The anatomy of a DQG certificate for NaS at 4.2 Å, (7e, 8o)

The bond is stretched from 2.48 to 4.2 Å. H is the Coulomb Hamiltonian of 7 electrons in the 8 natural orbitals of a ²B₁ CASSCF/cc-pVDZ solution, with 10 inner orbitals (6 a₁, 2 b₁, 2 b₂) kept full. This finite model is defined by its integrals in double precision, and its lower bounds say nothing about the continuum.

Orbitals (C2v labels; main atomic weights; outer means beyond the valence shells):
1 (a₁): σ on S; S 3s 82%, S 3p 13%
2 (b₂): S 3pπ
3 (a₁): σ on S; S 3p 73%, S 3s 17%
4 (b₁): S 3pπ
5 (a₁): partly outer σ
6 (b₂): outer S dπ
7 (a₁): outer S dδ
8 (b₁): outer S dπ

The determinant Φ with occupations |22210000⟩ and unpaired spins up lies at −559.3270 hartree. E is H's lowest doublet eigenvalue, in millihartree (mEh) from there, and −E will be called the correlation energy. Which spin and symmetry blocks of the D, Q and G conditions carry the lower bound, and which squares hold its slack?

Energy bounds are rounded outwards (lower ones down, upper ones up). The gaps and percentages that follow come from the printed numbers, except the channels' shares in Φ and Ψ, which are rounded to add up to 100%.

⟨H⟩ is linear in the one- and two-electron density matrices (the moments), so its minimum under conditions that every state obeys is a lower bound, here certified in interval arithmetic. The minimizing moments are called the optimum. With annihilators a, occupations n = a†a and their total N, ⟨B†B⟩ ≥ 0 for any linear combination B of monomials aa (D), a†a† (Q) or a†a (G). For aaa (T1) or a†aa (T2), the three-electron terms cancel in ⟨B†B + BB†⟩ ≥ 0. T2′ is ⟨B†B + CC†⟩ ≥ 0, where C is of type a†aa and B adds single annihilators to it. The moments are averaged over the doublet (Φ's and Ψ's below, too), and obey the sum rules ⟨S²⟩ = 3/4 and ⟨X(N − 7)⟩ = 0 for X = 1 or a†a. So the 7 electrons form 15/2 singlet and 27/2 triplet pairs, and the 9 holes 12 and 24. The singlet operators are P(p,q) = (a_p↑a_q↓ + a_q↑a_p↓)/√2, P(p,p) = a_p↑a_p↓ and C(p,q) = (a†_p↑a_q↑ + a†_p↓a_q↓)/√2, and the triplets are represented by R(p,q) = a_p↑a_q↑ and M(p,q) = a†_p↑a_q↓. Each condition thus splits into a singlet and a triplet channel, which are matrices with a row for each operator.

Full CI (588 ²B₁ functions) gives a state Ψ with the leading weights |22210000⟩ 0.966, |22012000⟩ 0.0058, |21111100⟩ 0.0041, |12210010⟩ 0.0032, |21110110⟩ 0.0022, |12120001⟩ 0.0021 and occupations 1.989, 1.983, 1.969, 0.999, 0.022, 0.014, 0.013, 0.011. Another doublet lies only about 8.4 mEh higher, so an optimum may resemble a mixture of states more than Ψ. Ψ proves E ≤ −57.999 and is numerically exact, so a lower bound's gap to that is its own slack. DQG gives E ≥ −90.8 in 0.08 s, a gap of 32.801 mEh, or 57% of the correlation energy.

The multipliers found write H − L = Σ w B†B, with L the bound and w ≥ 0 in mEh, up to the sum rules and the spin average. So in Φ the squares add up to −L = 90.8 mEh. These are the largest, with the leading terms of each normalized B (all such details are uncertified).
block | terms of B that annihilate Φ | its other terms | w | ⟨B†B⟩ in Φ | product
G singlet A₁ | 0.56 C(2,6) − 0.52 C(3,5) + 0.52 C(4,8) + … | 0.14 C(3,3) − 0.13 C(1,1) − 0.11 C(5,3) + 0.10 C(8,4) + 0.09 C(6,2) + … | 908 | 0.025 | 22.7
G singlet B₁ | 0.63 C(3,8) + 0.47 C(4,7) + 0.39 C(4,5) + … | 0.13 C(4,1) + 0.10 C(7,4) + 0.06 C(8,3) + 0.05 C(5,4) + 0.04 C(4,3) + … | 761 | 0.020 | 15.2
G singlet B₂ | 0.61 C(2,7) − 0.58 C(3,6) − 0.35 C(2,5) + … | 0.09 C(7,2) − 0.07 C(6,3) − 0.03 C(5,2) + 0.02 C(6,1) | 808 | 0.015 | 12.1
Q singlet A₁ | 0.73 P†(1,1) + 0.43 P†(3,3) + 0.41 P†(1,3) + … | 0.08 P†(6,6) + 0.07 P†(5,5) + 0.07 P†(8,8) + 0.07 P†(7,7) + 0.02 P†(4,8) + … | 417 | 0.020 | 8.34
That is 64% of the sum.

In Ψ they add up to the gap, and the bound would be exact if every B annihilated Ψ. These are the largest there.
block | terms of B that annihilate Φ | its other terms | w | ⟨B†B⟩ in Ψ | product
Q singlet A₁ | 0.73 P†(1,1) + 0.43 P†(3,3) + 0.41 P†(1,3) + … | 0.08 P†(6,6) + 0.07 P†(5,5) + 0.07 P†(8,8) + 0.07 P†(7,7) + 0.02 P†(4,8) + … | 417 | 0.0056 | 2.34
G singlet B₁ | 0.63 C(3,8) + 0.47 C(4,7) + 0.39 C(4,5) + … | 0.13 C(4,1) + 0.10 C(7,4) + 0.06 C(8,3) + 0.05 C(5,4) + 0.04 C(4,3) + … | 761 | 0.0029 | 2.21
G singlet A₁ | 0.56 C(2,6) − 0.52 C(3,5) + 0.52 C(4,8) + … | 0.14 C(3,3) − 0.13 C(1,1) − 0.11 C(5,3) + 0.10 C(8,4) + 0.09 C(6,2) + … | 908 | 0.0019 | 1.73
D singlet A₁ | 0.56 P(8,8) + 0.44 P(7,7) + 0.42 P(6,6) + … | 0.10 P(3,3) + 0.08 P(1,1) + 0.06 P(2,2) + 0.03 P(1,3) | 345 | 0.0051 | 1.76
That is 25% of the sum.

Each channel's share of those two sums, over all its squares before rounding, and the bound without it:
channel | rows | in Φ | in Ψ | E ≥ without it | factor on the gap
D singlet | 36 | 13% | 13% | −100.1 | ×1.28
D triplet | 28 | < 1% | 14% | −107.5 | ×1.51
Q singlet | 36 | 19% | 21% | −113.6 | ×1.70
Q triplet | 28 | < 1% | < 1% | −90.8 | ×1.00
G singlet | 64 | 56% | 29% | −307 | ×7.59
G triplet | 64 | 12% | 23% | −99.4 | ×1.26

Without the G singlet, the optimum violates G, for example on orbitals 2 [S 3pπ], 3 [σ on S], 4 [S 3pπ], 5 [partly outer σ] and 6, 8 [outer S dπ]. Take B₁ = a†₈↓a₄↓, B₂ = a†₃↓a₅↓ and B₃ = a†₂↑a₆↑.
rounded mean of | Ψ | optimum
B₁†B₁ = n₄↓(1−n₈↓) = n₄↓ − n₄↓n₈↓ | 0.497 | 0.745
B₂†B₂ = (1−n₃↓)n₅↓ = n₅↓ − n₃↓n₅↓ | 0.009 | 0.041
B₃†B₃ = (1−n₂↑)n₆↑ = n₆↑ − n₂↑n₆↑ | 0.005 | 0.040
B₁†B₂ = a†₄↓a₈↓a†₃↓a₅↓ = a†₃↓a†₄↓a₈↓a₅↓ | 0.017 | 0.173
B₁†B₃ = a†₄↓a₈↓a†₂↑a₆↑ = a†₂↑a†₄↓a₈↓a₆↑ | −0.013 | −0.162
B₂†B₃ = a†₅↓a₃↓a†₂↑a₆↑ = −a†₂↑a†₅↓a₆↑a₃↓ | −0.005 | 0.006
For B = B₁ − 2B₂ + 2B₃, the last column gives ⟨B†B⟩ = 0.745 + 4×0.041 + 4×0.040 − 4×0.173 − 4×0.162 − 8×0.006 = −0.319, against 0.473 in Ψ.

Without the Q singlet, the optimum violates Q, for example on orbitals 2, 4 [S 3pπ]. Take B₁ = a†₂↑a†₂↓ and B₂ = a†₄↑a†₄↓.
rounded mean of | Ψ | optimum
B₁†B₁ = (1−n₂↑)(1−n₂↓) = 1 − n₂↑ − n₂↓ + n₂↑n₂↓ | 0.005 | −0.071
B₂†B₂ = (1−n₄↑)(1−n₄↓) = 1 − n₄↑ − n₄↓ + n₄↑n₄↓ | 0.004 | −0.073
B₁†B₂ = a₂↓a₂↑a†₄↑a†₄↓ = a†₄↑a†₄↓a₂↓a₂↑ | 0.000 | −0.191
The last column's −0.073 for B₂ is already impossible, and the cross term makes it worse. For B = B₁ + B₂, ⟨B†B⟩ = −0.071 − 0.073 − 2×0.191 = −0.526, against 0.009 in Ψ.

Without the D triplet, the optimum violates D, for example on orbitals 2 [S 3pπ] and 6 [outer S dπ]. For B = a₆↑a₂↑, B†B = n₂↑n₆↑ has the mean 0.002 in Ψ, but −0.008 in that optimum.

Without the D singlet, the optimum violates D, for example on orbitals 3 [σ on S] and 5 [partly outer σ]. Take B₁ = a₃↓a₃↑ and B₂ = a₅↓a₅↑.
rounded mean of | Ψ | optimum
B₁†B₁ = n₃↑n₃↓ | 0.979 | 0.935
B₂†B₂ = n₅↑n₅↓ | 0.006 | 0.004
B₁†B₂ = a†₃↑a†₃↓a₅↓a₅↑ | −0.076 | −0.117
In the last column the cross term's size exceeds the Cauchy–Schwarz limit √(0.935×0.004) = 0.061. For B = B₁ + 6B₂, ⟨B†B⟩ = 0.935 + 36×0.004 − 12×0.117 = −0.325, against 0.283 in Ψ.

Without the G triplet, the optimum violates G, for example on orbitals 1, 3 [σ on S]. Take B₁ = a†₃↑a₃↓ and B₂ = a†₁↑a₃↓.
rounded mean of | Ψ | optimum
B₁†B₁ = (1−n₃↑)n₃↓ = n₃↓ − n₃↑n₃↓ | 0.006 | 0.005
B₂†B₂ = (1−n₁↑)n₃↓ = n₃↓ − n₁↑n₃↓ | 0.005 | 0.002
B₁†B₂ = −n₃↓a†₁↑a₃↑ | 0.000 | −0.014
In the last column the cross term's size exceeds the Cauchy–Schwarz limit √(0.005×0.002) = 0.003. For B = B₁ + B₂, ⟨B†B⟩ = 0.005 + 0.002 − 2×0.014 = −0.021, against 0.011 in Ψ.

Dropping a single symmetry block of G gives these lower bounds, and factors on the gap.
symmetry | rows | singlet | triplet
A₁ | 24 | −226.2 (×5.13) | −97.3 (×1.20)
A₂ | 8 | −91.0 (×1.01) | −90.8 (×1.00)
B₁ | 16 | −132.9 (×2.28) | −92.2 (×1.04)
B₂ | 16 | −132.9 (×2.28) | −92.0 (×1.04)

Adding three-index channels to DQG, one at a time:
added | rows | E ≥ | gap closed | seconds
T1 doublet | 168 | −75.40 | 47% | 0.2
T1 quartet | 56 | −87.9 | 8.8% | 0.09
T2′ doublet | 520 | −58.776 | 98% | 1
T2′ quartet | 224 | −75.05 | 48% | 0.2
all four | 968 | −58.764 | 98% | 1.3